Sums of squares for a spin-½ chain with XYY and ZX terms

Each site n ∈ ℤ has a spin ½, with Pauli matrices Xₙ, Yₙ, Zₙ, and

H = Σₙ [−XₙYₙ₊₁Yₙ₊₂ − 0.5 ZₙXₙ₊₁].

Bound the ground-state energy per site, e, by writing H as a constant plus squares.

Bounds are rounded outwards (lower ones down, upper ones up). Gaps come from the printed numbers.

Term by term, e ≥ −1.5. Anticommuting terms do better, with a term shared among its translates where that helps: (−0.25Z₁X₂ − 0.25Z₂X₃)² = 0.125 and (−(1/3)X₁Y₂Y₃ − (1/3)X₂Y₃Y₄ − (1/3)X₃Y₄Y₅)² = 1/3, so e ≥ −√0.125 − √(1/3) ≥ −0.931.

A square A†A has a nonnegative mean, and a Pauli string's lies in [−1, 1]. Write ≃ for equality once summed over translates.
A = 12 − 4Z₃X₄ − 7X₁Y₂Y₃ − 5X₂Y₃Y₄ − 5X₃Y₄Y₅ has A†A = 259 − 96Z₃X₄ − 168X₁Y₂Y₃ + 40X₂X₃Z₄ − 120X₂Y₃Y₄ − 120X₃Y₄Y₅ − 40Y₃Z₄Y₅ ≃ 259 − 96Z₁X₂ + 40X₁X₂Z₃ − 408X₁Y₂Y₃ − 40Y₁Z₂Y₃.
B = 3X₁Z₂ − 2Y₁Y₂ − 3iX₂Y₃ − 2iY₂Z₃ − 2X₁X₃ + 2iZ₁Y₃ has B†B = 34 − 24Z₁X₂ − 24Z₂X₃ − 24X₁X₂Z₃ + 34X₁Y₂Y₃ + 24Y₁Z₂Y₃ ≃ 34 − 48Z₁X₂ − 24X₁X₂Z₃ + 34X₁Y₂Y₃ + 24Y₁Z₂Y₃.
The summand of H is then ≃ 0.00284 A†A + 0.0047 B†B − 0.89536 − 0.00176 Z₁X₂ − 0.0008 X₁X₂Z₃ − 0.00108 X₁Y₂Y₃ + 0.0008 Y₁Z₂Y₃, so e ≥ −0.89536 − 0.00176 − 0.0008 − 0.00108 − 0.0008 = −0.8998.

Matrix-product states of bond dimension χ give e ≤ −0.723 (χ = 2), −0.763 (χ = 4), −0.774 (χ = 8), −0.776 (χ = 16) and −0.777 (χ = 32). From its unrounded means, the best has ⟨A†A⟩ = 33 and ⟨B†B⟩ = 5.6. With their weights these contribute 0.094 + 0.026 = 0.120 to its excess of about 0.123 over −0.8998, and the leftover strings the rest. The best product state found has −0.422, which puts the correlation energy at about 0.355. Gaps to −0.777 below are fractions of that.

A semidefinite program finds the best squares built from all strings, of limited length, in a window of sites, with leftover terms of H bounded by their size:

most factors | most sites spanned | window | strings | e ≥ | gap | time
1 | 1 | 4 | 13 | −1.5 | 204% | 0.02 s
1 | 1 | 12 | 37 | −1.5 | 204% | 0.03 s
2 | 2 | 4 | 40 | −1.021 | 69% | 0.03 s
2 | 2 | 10 | 112 | −0.974 | 55% | 0.4 s
2 | 3 | 6 | 100 | −0.908 | 37% | 0.3 s
3 | 3 | 4 | 112 | −1.00001 | 63% | 0.2 s
3 | 3 | 6 | 208 | −0.851 | 21% | 3 s
2 | 3 | 10 | 184 | −0.899 | 34% | 3 s

So −0.851 ≤ e ≤ −0.777. The lower bound comes from the row (3, 3, 6), by a separate certificate that is not printed. The row (2, 3, 6) falls from −0.908 to −0.958 when the squares may not use Yₙ anywhere, −0.957 without XₙYₙ₊₁, −0.931 without XₙYₙ₊₂, −0.925 without Xₙ, −0.918 without XₙZₙ₊₁, −0.918 without XₙXₙ₊₁, −0.914 without YₙZₙ₊₁ and −0.912 without YₙXₙ₊₂. Other strings, which it uses no more than these, were not tested.

uncertified mean | best row's optimum | trial state
XₙYₙ₊₁Yₙ₊₂ | 0.548 | 0.484
ZₙXₙ₊₁ | 0.606 | 0.587
XₙXₙ₊₁Zₙ₊₂ | 0.492 | 0.395
YₙZₙ₊₁Yₙ₊₂ | −0.329 | −0.301